Two-electron density-matrix bounds for quartet FeF₃, (15e, 11o)

The model geometry, chosen for the quartet, is planar C2v, with these bond lengths in Å: Fe–F1 1.70; Fe–F2, Fe–F3 1.72. Angle: F1–Fe–F2 106°. H is the Coulomb Hamiltonian of 15 electrons in the 11 natural orbitals of a ⁴A₁ CASSCF/cc-pVDZ solution, with 19 inner orbitals (10 a₁, 3 b₁, 6 b₂) kept full. This finite model is defined by its integrals in double precision, and its lower bounds say nothing about the continuum.

Orbitals (C2v labels; main atomic weights; outer means beyond the valence shells):
1 (a₂): π(Fe–F2, Fe–F3); F2/F3 2p 94%
2 (a₁): σ(Fe–F2, Fe–F3); F2/F3 2p 79%, F1 2p 10%
3 (b₁): F1 2p
4 (b₂): π(Fe–F1); F1 2p 67%, F2/F3 2p 22%
5 (a₁): Fe 3d
6 (a₁): σ(Fe–F1); F1 2p 70%, Fe 3d 24%
7 (b₂), 8 (b₁), 9 (a₂): Fe 3d
10 (a₁): σ*(Fe–F1); Fe 3d 64%, F1 2p 18%
11 (a₁): partly outer Fe d

The determinant Φ with occupations |22222211100⟩ and unpaired spins up lies at −1560.7689 hartree. E is H's lowest quartet eigenvalue, in millihartree (mEh) from there, and −E will be called the correlation energy. How closely does each positivity condition bound E, and what does it forbid?

Energy bounds are rounded outwards (lower ones down, upper ones up). The gaps and percentages that follow come from the printed numbers, and are rounded down where marked ≥.

⟨H⟩ is linear in the one- and two-electron density matrices (the moments), so its minimum under conditions that every state obeys is a lower bound, here certified in interval arithmetic. The minimizing moments are called the optimum. With annihilators a, occupations n = a†a and their total N, ⟨B†B⟩ ≥ 0 for any linear combination B of monomials aa (D), a†a† (Q) or a†a (G). For aaa (T1) or a†aa (T2), the three-electron terms cancel in ⟨B†B + BB†⟩ ≥ 0. T2′ is ⟨B†B + CC†⟩ ≥ 0, where C is of type a†aa and B adds single annihilators to it. The moments are averaged over the quartet (Ψ's below, too), and obey the sum rules ⟨S²⟩ = 15/4 and ⟨X(N − 15)⟩ = 0 for X = 1 or a†a. So the 15 electrons form 30 singlet and 75 triplet pairs, and the 7 holes 6 and 15. The 1,045 distinct moments fill blocks of these sizes.
operators | A₁ | A₂ | B₁ | B₂
D, Q, spin 0 | 24 | 14 | 14 | 14
D, Q, spin 1 | 13 | 14 | 14 | 14
G, spin 0 | 37 | 28 | 28 | 28
G, spin 1 | 37 | 28 | 28 | 28
T1, spin 1/2 | 116 | 108 | 108 | 108
T1, spin 3/2 | 33 | 44 | 44 | 44
T2, spin 1/2 | 353 | 326 | 326 | 326
T2, spin 3/2 | 149 | 152 | 152 | 152

H couples Φ by V = 190 mEh to a function with occupations |22222011120⟩ that lies Δ = 1139 above it, so those two alone reach about Δ/2 − √(V² + Δ²/4) = −31. Full CI (5,040 ⁴A₁ functions) gives a state Ψ with the leading weights |22222211100⟩ 0.921, |22222011120⟩ 0.023, |22222111110⟩ 0.014, |22212121110⟩ 0.0068, |22221111111⟩ 0.0051, |22122112110⟩ 0.0050 and occupations 1.997, 1.996, 1.991, 1.989, 1.971, 1.913, 1.011, 1.008, 1.003, 0.100, 0.021. Another quartet lies only about 23 mEh higher, so an optimum may resemble a mixture of states more than Ψ. Ψ proves E ≤ −87.41 and is numerically exact, so a lower bound's gap to that is its own slack. Among cheaper upper bounds, CISD (268 functions) gives −76.8, CISDT (1,379 functions) gives −85.87 and CISDTQ (3,350 functions) gives −87.25, with excitations counted by orbital occupations.

In the ladder, Pauli caps each spin orbital at one electron. An eigenvalue is the least value of a condition's mean square over B with coefficients of norm 1, and the last column has those below −10⁻⁵ of the next two conditions, at each optimum.
conditions | E ≥ | gap | gap over −E | seconds | eigenvalues
D | −22085 | 21997.59 | 25166% | 0.3 | Q −6.5, G −49
D+Pauli | −17932 | 17844.59 | 20415% | 0.4 | Q −1.0, G −13
DQ | −1189 | 1101.59 | 1260% | 0.4 | G −1.7, T1 −0.41
DG | −181.7 | 94.29 | 108% | 0.5 | Q −0.22, T1 −0.22
DQG | −114.9 | 27.49 | 31% | 0.7 | T1 −0.040, T2 −0.037
DQG+T1 | −108.0 | 20.59 | 24% | 1.7 | T2 −0.019, T2′ −0.025
DQG+T2 | −97.42 | 10.01 | 11% | 16 | T1 −0.011, T2′ −0.0094
DQG+T1+T2 | −96.44 | 9.03 | 10% | 18 | T2′ −0.0080
DQG+T1+T2′ | −89.72 | 2.31 | 2.6% | 20 | –

D alone lets orbital 3 [F1 2p] hold 7.27 electrons, and Pauli closes 19% of the D gap.

The D+Pauli optimum violates Q, for example on orbital 4 [π(Fe–F1)]. For B = a†₄↑a†₄↓, B†B = (1−n₄↑)(1−n₄↓) = 1 − n₄↑ − n₄↓ + n₄↑n₄↓ has the rounded mean 0.000 in Ψ, but −0.991 in that optimum. In all, Q closes 94% of the D+Pauli gap. Imposing this inequality alone gives E ≥ −17893, or 0.2% of the gain from Q.

The DQ optimum violates G, for example on orbitals 10 [σ*(Fe–F1)] and 11 [partly outer Fe d]. For B = a†₁₀↑a₁₁↑, B†B = (1−n₁₀↑)n₁₁↑ = n₁₁↑ − n₁₀↑n₁₁↑ has the mean 0.009 in Ψ, but −0.434 in that optimum. In all, G closes 98% of the DQ gap. Imposing this inequality alone gives E ≥ −1183, or 0.6% of the gain from G. All of G on these 2 orbitals gives E ≥ −1169, or 1.9% of that gain.

The DG optimum violates Q, for example on orbital 5 [Fe 3d]. For B = a†₅↑a†₅↓, B†B = (1−n₅↑)(1−n₅↓) = 1 − n₅↑ − n₅↓ + n₅↑n₅↓ has the mean 0.007 in Ψ, but −0.101 in that optimum. In all, Q closes 71% of the DG gap. Imposing this inequality alone gives E ≥ −179.1, or 3.9% of the gain from Q.

The DQG optimum violates T1, for example on orbitals 7 [Fe 3d] and 10 [σ*(Fe–F1)]. For B = a₁₀↑a₇↓a₇↑ (braces are anticommutators), {B†, B} = n₇↑n₇↓n₁₀↑ + (1−n₇↑)(1−n₇↓)(1−n₁₀↑) = 1 − n₇↑ − n₇↓ − n₁₀↑ + n₇↑n₇↓ + n₇↑n₁₀↑ + n₇↓n₁₀↑ has the mean 0.005 in Ψ, but −0.034 in that optimum. In all, T1 closes 25% of the DQG gap. Imposing this inequality alone gives E ≥ −114.2, or 10% of the gain from T1. All of T1 on these 2 orbitals gives E ≥ −114.2, or 10% of that gain.

The DQG optimum violates T2, for example on orbitals 6 [σ(Fe–F1)] and 7 [Fe 3d]. For B = a†₆↓a₇↓a₇↑, {B†, B} = (1−n₆↓)n₇↑n₇↓ + n₆↓(1−n₇↑)(1−n₇↓) = n₆↓ − n₆↓n₇↑ − n₆↓n₇↓ + n₇↑n₇↓ has the mean 0.005 in Ψ, but −0.007 in that optimum. In all, T2 closes 64% of the DQG gap. Imposing this inequality alone gains next to nothing. All of T2 on these 2 orbitals gains next to nothing.

The DQG+T1 optimum violates T2, for example on orbitals 10 [σ*(Fe–F1)] and 11 [partly outer Fe d]. For B = a†₁₁↓a₁₁↑a₁₀↑, {B†, B} = n₁₀↑n₁₁↑(1−n₁₁↓) + (1−n₁₀↑)(1−n₁₁↑)n₁₁↓ = n₁₁↓ + n₁₀↑n₁₁↑ − n₁₀↑n₁₁↓ − n₁₁↑n₁₁↓ has the mean 0.005 in Ψ, but −0.002 in that optimum. In all, T2 closes 56% of the DQG+T1 gap. Imposing this inequality alone gains next to nothing. All of T2 on these 2 orbitals gives E ≥ −107.8, or 1.7% of the gain from T2.

T2′ closes 74% of the DQG+T1+T2 gap. Its eigenvalue −0.0080 at that optimum belongs to B = 0.76 a₆↑ + 0.27 a₁₀↑ − 0.15 a₅↑ − 0.15 n₆↓a₆↑ + 0.14 a†₇↑a₉↑a₈↑ + …

The optima's moments, here and above, are uncertified. In this selection, n with no arrow counts both spins, and S is an orbital's spin.
rounded mean of | Ψ | DQG+T1+T2′ | DQG+T1 | DQG | DQ
n₁ | 1.997 | 1.997 | 1.997 | 1.997 | 1.942
n₂ | 1.996 | 1.995 | 1.987 | 1.986 | 1.973
n₃ | 1.991 | 1.990 | 1.984 | 1.989 | 1.368
n₄ | 1.989 | 1.988 | 1.986 | 1.987 | 1.488
n₅ | 1.971 | 1.925 | 1.695 | 1.616 | 1.237
n₆ | 1.913 | 1.910 | 1.893 | 1.886 | 1.562
n₇ | 1.011 | 1.019 | 1.054 | 1.083 | 1.225
n₈ | 1.008 | 1.028 | 1.137 | 1.162 | 1.554
n₉ | 1.003 | 1.015 | 1.069 | 1.071 | 1.385
n₁₀ | 0.100 | 0.112 | 0.172 | 0.194 | 0.886
n₁₁ | 0.021 | 0.022 | 0.026 | 0.030 | 0.380
a†₁₀↑a†₁₀↓a₆↓a₆↑ | −0.145 | −0.144 | −0.156 | −0.155 | −0.085
a†₁₁↑a†₁₁↓a₅↓a₅↑ | −0.064 | −0.062 | −0.073 | −0.077 | −0.130
a†₁₀↑a†₁₀↓a₅↓a₅↑ | −0.051 | −0.060 | −0.069 | −0.060 | −0.010
S₇·S₉ | 0.246 | 0.240 | 0.221 | 0.218 | 0.000
S₇·S₈ | 0.245 | 0.238 | 0.203 | 0.193 | 0.118

So −89.72 ≤ E ≤ −87.41. CISD provably holds at least 76.8/114.9 ≥ 66.8% of the correlation energy by DQG, and 76.8/89.72 ≥ 85.5% by DQG+T1+T2′.